Bose–Hubbard model on the face-centred cubic lattice at filling 1

Each site of the infinite face-centred cubic lattice holds any number of bosons, n = b†b. A site has 12 neighbours.
H = −Σ_⟨ij⟩ K_ij + Σ u_i, with K_ij = b_i†b_j + h.c. and u = 15n(n − 1).
Bound e, the lowest energy per site at mean density ⟨n⟩ = 1.

Bounds and percentage ranges are rounded outwards (lower ends down, upper ends up), and the tail's coefficients down. Gaps and other percentages come from the printed numbers.

Anderson's bound writes H as a sum of overlapping cluster Hamiltonians h, each at least its lowest level. Single bonds need no chemical potential here. Each h conserves N = Σ n, so small N can be diagonalized (levels at or near the minimum are rounded down, to certified floors). For the tail of large N, h is bounded by a sum of one-site floors, since ±K_ij ≤ n_i + n_j.
A bond has h = −K₁₂ + (1/12)(u₁ + u₂). On |1, 1⟩, |2, 0⟩ (symmetrized) it is [0, −2; −2, 5/2]. For N = 0…2 the lowest levels are 0, −1, −1.1085. For whole n the floor is 1.25n² − 2.25n ≥ n − 2 on each end, so h ≥ N − 4, which is at least −1 from N = 3 on. So e ≥ 6 × (−1.1085) ≥ −6.651.

For the star of bonds around a site, let h be 0.54u − 4.55n at the centre, plus the mean of 0.46u − 2.77n − 6K over its 12 neighbours. For N = 0…15 the lowest levels are 0, −5.159, −6.252, −7.171, −7.964, −8.654, −9.255, −9.774, −10.212, −10.571, −10.849, −11.041, −11.1407, −11.1406, −11.033, −10.817, and none is below −10.493 from there to N = 27. For whole n the floor is 8.1n² − 18.65n ≥ 1.5n − 12.05 on the centre and 0.575n² − 1.3059n ≥ 1.5n − 3.3118 on each of 12 tips, so h ≥ 1.5N − 51.7916, which is at least −9.7916 from N = 28 on. The stars add up to H with u replaced by u − 7.32n, so e ≥ 7.32 − 11.1407 ≥ −3.821.

Trial states bound e from above. The best Gutzwiller product of one-site states that was found has probabilities P(0), P(1), … ≈ 0.169, 0.670, 0.154, 0.007, <0.001, … with |⟨b⟩| = 0.85. From its unrounded amplitudes, on-site energy 5.283 and hopping −8.664 give e ≤ −3.381. Products of clusters of 2 sites, holding 1/12 of the bonds, give −3.390. Those of 3 sites, holding 1/6 of the bonds, give −3.399. Those of 4 sites, holding 1/4 of the bonds, give −3.410.

In the table, a cluster's bonds first have equal weights within a class, each with its share of its ends. Then each u, n and bond gets its own weight. The chemical potential is optimized for every entry. Sectors up to the listed N are certified one by one, on symmetric states, which hold the lowest level by Perron–Frobenius. A 4-clique is four mutually bonded sites, and also counts as two triangles on one bond. Gaps from the reweighted bounds to −3.410 are relative to T = 8.67, the size of the hopping energy in the cluster product.
clusters | sites | N ≤ | states in the largest sector | e ≥ (equal) | e ≥ (reweighted) | gap | seconds
bonds | 2 | 24 | 13 | −6.651 | −6.651 | 37% | 0.08
triangles | 3 | 6 | 7 | −5.464 | −5.464 | 24% | 0.03
4-cliques | 4 | 8 | 15 | −4.904 | −4.904 | 17% | 0.04
two triangles on one bond | 4, 4, 4 | 8 | 55 | −4.931 | −4.904 | 17% | 0.3
stars | 13 | 27 | 12972 | −3.831 | −3.821 | 4.7% | 6

Once averaged over the lattice's symmetries, a state has the same ⟨n⟩, ⟨u⟩ and ⟨K⟩ throughout each class, and reweighting exploits that. The optimum of the equally weighted stars has these uncertified averages:
part | averages | its best share of the class's u or K
α: 1 site of degree 12 | ⟨n⟩ = 1.00, ⟨u⟩ = 5.22 | 0.54
β: 12 sites of degree 1 | ⟨n⟩ = 1.00, ⟨u⟩ = 4.75 | 0.46
12 bonds α–β | ⟨K⟩ = 1.47 | 1.00
After reweighting, ⟨u⟩ = 5.00 on sites and ⟨K⟩ = 1.47 on bonds. Leaving the weights of n or of u unoptimized gives −3.823 or −3.831. With all weights free, also making equivalent sites agree on every P(n) up to n = 4 adds nothing visible. At the reweighted optimum (−3.821) the 13-site cluster has N = 13, and P(n) ≈ 0.161, 0.684, 0.149, 0.006, <0.001, … on a site of degree 12, against 0.168, 0.671, 0.154, 0.007, <0.001, … in the cluster product. Thus −3.821 ≤ e ≤ −3.410, and the Gutzwiller bound is too high by 0.33% to 5.1% of T.

With the hopping scaled by s, using reweighted 4-cliques:
s | e ≥ | Gutzwiller e ≤ | its largest |⟨b⟩|
1/4 | −0.245 | 0.000 | 0
1/2 | −1.148 | −0.100 | 0.47
3/4 | −2.773 | −1.401 | 0.76
5/4 | −7.320 | −5.668 | 0.89
3/2 | −9.897 | −8.129 | 0.92
2 | −15.318 | −13.351 | 0.95
As e is concave in s, the true hopping energy at s = 1 is at least (−15.318 + 3.41)/1 = −11.908 and at most (−3.41 + 1.148)/0.5 = −4.524.